Be³⁺ in a trap and in an electric field of 0.3, m = 2: a lower bound from the local energy, built term by term

An electron moves at distance r from a nucleus of charge 4 fixed at the origin. A harmonic trap of frequency 0.4 is centred on the origin. An electric field of 0.3 is parallel to z. E is the lowest level with angular momentum 2 about the z axis. In atomic units
  H = −∇²/2 + V, with V = −4/r + 3z/10 + 2r²/25.
A large variational calculation gives E ≈ −0.52928 (computed). The task is to prove a lower bound without a basis set.

The configurations are |z| ≤ r. The lowest state is unique and has no nodes beyond those that its symmetry forces, so it is χ times a function of r and z, where χ = (x + iy)². As ∇²χ = 0, ∇²(χf) = χΔf, where Δf = ∇²f + 2∇χ·∇f/χ. Then
  |∇r|² = 1, |∇z|² = 1, ∇r·∇z = z/r, Δr = 6/r, Δz = 0.

The local energy of φ = χ exp(−S) is
  W = Hφ/φ = V + ΔS/2 − |∇S|²/2.
For any state ψ of this form, integration by parts gives ⟨ψ|H − W|ψ⟩ = ∫|∇ψ − ψ∇φ/φ|²/2 ≥ 0, so E ≥ inf W (Barta's inequality). Here S must be finite inside the region. It may have cusps, but no kink across a surface, which would add a delta function to W. W is concave in the coefficients of S, so optimizing them is a convex problem with one constraint for each configuration, and only a few constraints are active. Adding a multiple of f to S changes W at the rate Δf/2 − ∇S·∇f. It can raise the best bound by at most its coefficient times the sum of these rates, weighted by the active constraints' Lagrange multipliers. Limits are for ε → 0⁺. Where W diverges, the constraint is that its leading coefficient is not negative, and the rates are those of that coefficient. The rates use the printed coefficients. Multipliers and optimized values are only computed. The multipliers add up to 1, apart from those where W diverges, and negligible ones are left out. “Proved” means that W ≥ the bound, with its denominators cleared, was verified rigorously for all configurations by Bernstein subdivision. Proved bounds are rounded down, and the gaps and their percentages come from the bounds and E as printed.

Start with S = αr + βz, for which
  W = (3α − 4)/r − α²/2 − β²/2 − αβz/r + 3z/10 + 2r²/25.
With β = 0.34 and α = 1.63, E ≥ −0.74 is proved, which leaves a gap of 0.21 to the computed E.
At the optimum, the active constraints are:
  (1) r = 2.7, z = −2.7 (along −z): multiplier 0.6
  (2) r = 1.34, z = 1.34 (along +z): multiplier 0.4
Constraint (1) lies on r = ℓ, z = −ℓ for some ℓ, where
  W = (3α − 4)/ℓ − (α − β)²/2 − 3ℓ/10 + 2ℓ²/25.

Each new term comes from a scan of simple ones, with constants sized from the variational wave function. Every candidate in turn is added, with all the coefficients roughly optimized, and one is picked by how much of the gap it closes, with a penalty for a long Δf. The other candidates shown are sampled afterwards, favouring those that gain, but leaving out any that beat it or nearly tie. Pairs of the candidates shown are tried too, though some may be skipped. A pair is kept only if it looks clearly better than those tried that include the term picked and have no tiny coefficient. The search also tries dropping a term that it added earlier, or changing any constant in it. These tries are reported only when they are adopted.

Round 1. About 45 candidates are tried for a term γf, including these:
  f = r² − z², Δf = 12.
  f = ln(20 + r²), Δf = 14/(20 + r²) − 4r²/(20 + r²)².
  f = ln(2 + r + z), Δf = 6/(r(2 + r + z)) − 2/(2 + r + z)² − 2z/(r(2 + r + z)²).
  f = ln(10 + r² − z²), Δf = 12/(10 + r² − z²) − 4r²/(10 + r² − z²)² + 4z²/(10 + r² − z²)².
  f = r², Δf = 14.
  f = z²/(5 + r)², Δf = 2/(5 + r)² − 20z²/(r(5 + r)³) + 6z²/(5 + r)⁴.
With all the coefficients optimized again:
  f | rates at (1), (2) | weighted sum | best γ | bound
  r² − z² | 6, 6 | 6 | 0.073 | −0.632
  ln(20 + r²) | −0.018, 0.071 | 0.018 | 1.9 | −0.711
  ln(2 + r + z) | 0.56, −0.45 | 0.16 | 0.47 | −0.685
  ln(10 + r² − z²) | 0.6, 0.6 | 0.6 | 0.22 | −0.641
  r² | 0.034, 1.7 | 0.70 | 0.051 | −0.707
  z²/(5 + r)² | −0.11, −0.13 | −0.12 | −0.77 | −0.648
Keep r² − z², so that S = αr + βz + γ(r² − z²).
With γ = 0.07, β = 0.3 and α = 1.4, E ≥ −0.637 is proved, which leaves a gap of 0.11.
At the optimum, the active constraint is:
  (1) r = 1.93, z = −0.41 (at 102° to +z): multiplier 1

Round 2. About 45 candidates are tried for a term δf, including these:
  f = z/(20 + r²), Δf = 8r²z/(20 + r²)³ − 18z/(20 + r²)².
  f = r².
  f = z²/(5 + r)².
  f = z/(5 + r), Δf = 2z/(5 + r)³ − 8z/(r(5 + r)²).
  f = ln(5 + r + z), Δf = 6/(r(5 + r + z)) − 2/(5 + r + z)² − 2z/(r(5 + r + z)²).
  f = ln(10 + r − z), Δf = 6/(r(10 + r − z)) − 2/(10 + r − z)² + 2z/(r(10 + r − z)²).
The rates are left out, because not all their weighted sums are reliable.
With all the coefficients optimized again:
  f | best δ | bound
  z/(20 + r²) | 5.4 | −0.624
  r² | 0.047 | −0.598
  z²/(5 + r)² | 1.4 | −0.613
  z/(5 + r) | 0.83 | −0.630
  ln(5 + r + z) | −2.5 | −0.589
  ln(10 + r − z) | −2.1 | −0.619
Some of their pairs, including the one that looked best, as δf + ηg:
  f | g | best δ, η | bound
  z/(20 + r²) | ln(10 + r − z) | −19, −9.1 | −0.607
  r² | ln(5 + r + z) | 0.040, −1.5 | −0.573
  z/(5 + r) | ln(10 + r − z) | −6.1, −10 | −0.576
  r² | ln(10 + r − z) | 0.16, 9.9 | −0.557
Keep r² and ln(10 + r − z), so that S = αr + βz + γ(r² − z²) + δr² + η ln(10 + r − z).
With η = 10, δ = 0.157, γ = −0.022, β = 1.2 and α = 0.334, E ≥ −0.558 is proved, which leaves a gap of 0.029.
At the optimum, the active constraints are:
  (1) r = 2.12, z = −0.14 (at 94° to +z): multiplier 0.82
  (2) r = 2.4, z = −2.4 (along −z): multiplier 0.18
  (3) r = ε, z = ε (at the origin, along +z): εW → 3α + 0.3η − 4, multiplier 0.078

Round 3. About 35 candidates are tried for a term ζf, including these:
  f = ln(20 + r²).
  f = ln(0.5 + r + z), Δf = 6/(r(0.5 + r + z)) − 2/(0.5 + r + z)² − 2z/(r(0.5 + r + z)²).
  f = z/(5 + r)², Δf = 6z/(5 + r)⁴ − 16z/(r(5 + r)³).
  f = ln(5 + r²), Δf = 14/(5 + r²) − 4r²/(5 + r²)².
  f = rz, Δf = 8z/r.
One more from the sample is left out, because its weighted sum of rates is unreliable.
With all the coefficients optimized again:
  f | rates at (1), (2), (3) | weighted sum | best ζ | bound
  ln(20 + r²) | −0.023, 0.024, 0 | −0.015 | −1.1 | −0.5435
  ln(0.5 + r + z) | −0.37, 2.5, 6 | 0.61 | 0.039 | −0.5478
  z/(5 + r)² | −0.0052, 0.025, 0 | 0.00024 | no gain (meaning under about 1% of what is left to gain)
  ln(5 + r²) | −0.12, −0.0016, 0 | −0.099 | −0.23 | −0.5382
  rz | −0.59, 1.9, 0 | −0.14 | −0.020 | −0.5548
Keep ln(5 + r²), so that S = αr + βz + γ(r² − z²) + δr² + η ln(10 + r − z) + ζ ln(5 + r²).
With ζ = −0.23, η = 8, δ = 0.163, γ = −0.013, β = 1.028 and α = 0.538, E ≥ −0.5384 is proved, which leaves a gap of 0.0091.
The search went further, but those steps are left out, as each gained little or was not proved.

In all, S = 0.538r + 1.028z − 0.013(r² − z²) + 0.163r² + 8 ln(10 + r − z) − 0.23 ln(5 + r²)
gives E ≥ −0.5384. The gap is 4.3% of the first one. Optimized, all the terms give −0.5382, and leaving out one that was added earlier would give:
  without r² − z²: −0.5461
  without r²: −0.612
  without ln(10 + r − z): −0.581